Moment bounds for a ligand-bridged chain of ions of spin 1/2, 1 and 1/2, with an extra electron

The cluster has six orbitals and nine electrons, with model parameters in eV:
- ions A and C: orbital d₁ at ε = 2; U = 3
- ligands L and M: orbital p at ε = 0; no interaction
- ion B: orbitals d₁ and d₂ at ε = 0; U = 3, J = 0.5
Each atom has Σ εᵢnᵢ + U Σ nᵢ↑nᵢ↓, plus Kanamori's (U − 5J/2)nᵢnⱼ − 2J Sᵢ·Sⱼ + J(c†ᵢ↑c†ᵢ↓cⱼ↓cⱼ↑ + h.c.) for each pair of its orbitals. The hopping −t Σσ (c†ᵢσ cⱼσ + h.c.) has t = 0.6 for A(d₁)–L(p), B(d₁)–L(p), B(d₁)–M(p) and C(d₁)–M(p).

E(S) is this finite model's lowest energy with total spin S, measured from 10.5 eV, the rounded minimum without hopping. Do high-degree operators on single atoms or bilinears between atoms give the better lower bound?

Bounds are rounded outwards (lower ones down, upper ones up). Gaps and percentages come from the printed numbers, and those marked ≤ are rounded up.

Writing n(s) for n electrons with spin s, the interacting atoms have these lowest energies at and near their fillings:
- A and C: 0(0) at 0; 1(1/2) at 2; 2(0) at 7
- B: 1(1/2) at 0; 2(0) at 2.5; 2(1) at 1.5; 3(1/2) at 6.5

Without hopping, a lowest state has 1(1/2) on A, 2(0) on L, 2(1) on B, 2(0) on M and 2(0) on C, at 2 + 1.5 + 7. With it, numerical eigenvectors give E(1/2) ≤ −0.2734 and E(3/2) ≤ −0.2783. For certified lower bounds we minimize ⟨H⟩ over symmetric moments that make ⟨X†Y⟩ positive semidefinite for X and Y in one list for the whole cluster, in a state annihilated by Σnᵢ − 9, by the total Sᶻ − S and S⁺, and by operators that lead to an impossible sector. The list always has 1, c, c† and the bilinears within each atom.

One route adds the bilinears between atoms, which gives the D, Q and G conditions. The other makes each interacting atom's density matrix positive, and adds the spin-½ parts of its cubic operators c†cc and quintic ones c†c†ccc, with adjoints, in which just one orbital, a hopping one, appears an odd number of times. For example, with B's orbitals numbered in order, the commutator of c₁↑ with that atom's energy is 3n₁↓c₁↑ + 1.5n₂↑c₁↑ + 2n₂↓c₁↑ − 0.5S⁻₂c₁↓ + 0.5c†₁↓c₂↓c₂↑. Spin dressing adds Sᶻc↑ + S⁻c↓, with an ion's spin and another atom's hopping electron.

constraints | moments for each S | seconds | E(1/2) ≥ | E(3/2) ≥ | gap/|E(1/2)|
atomic density matrices | 81, 81 | 0.1 | −0.477 | −0.2784 | 74%
those + cubic | 115, 115 | 0.2 | −0.3284 | −0.2784 | 20%
those + cubic + quintic | 139, 139 | 0.3 | −0.3168 | −0.2784 | 16%
DQG | 314, 314 | 0.6 | −0.411 | −0.2784 | 50%
DQG + atomic density matrices | 319, 319 | 1.2 | −0.2969 | −0.2784 | 8.6%
both routes | 353, 353 | 1.4 | −0.2867 | −0.2784 | 4.9%
both + spin dressing | 506, 506 | 2.3 | −0.2797 | −0.2784 | 2.3%

For the doublet, which hopping takes down to −0.273 eV, DQG leaves 3.2 times the gap that the atomic route does. The trial states put the doublet 4.9 meV above the quartet, but the best bracket on E(1/2) is 6.3 meV wide, so the table doesn't prove that order. These are some uncertified optimal moments for S = 1/2, each rounded on its own, where a hop is Σσ (c†c + h.c.).

mean of | first row | with cubic | DQG | last row | trial state, symmetrized
electrons in A(d₁) | 1.045 | 1.229 | 1.263 | 1.248 | 1.365
electrons in L(p) | 1.955 | 1.968 | 1.978 | 1.973 | 1.974
electrons in B(d₁) | 1.000 | 1.230 | 1.244 | 1.211 | 1.322
electrons in B(d₂) | 2.000 | 1.375 | 1.274 | 1.347 | 1.000
spin squared on A | 0.716 | 0.577 | 0.553 | 0.563 | 0.476
spin squared on B | 0.750 | 1.243 | 1.298 | 1.290 | 1.593
hop A(d₁)–L(p) | 0.382 | 0.272 | 0.206 | 0.236 | 0.223
hop L(p)–B(d₁) | 0.390 | 0.269 | 0.186 | 0.235 | 0.230
spin product of A and B | −0.359 | −0.399 | −0.394 | −0.341 | −0.338

Scaling every hopping changes the comparison as follows, leaving out S = 3/2 (within 1 meV throughout).

S | factor | E(S) ≤ | with cubic | gap | DQG | gap
1/2 | 0.25 | −0.0171 | −0.0208 | 22% | −0.201 | 1075%
1/2 | 0.5 | −0.0686 | −0.0828 | 21% | −0.240 | 250%
1/2 | 2 | −1.1841 | −1.2642 | 6.8% | −1.1979 | 1.2%
1/2 | 4 | −4.80840 | −4.8789 | 1.5% | −4.80842 | ≤0.01%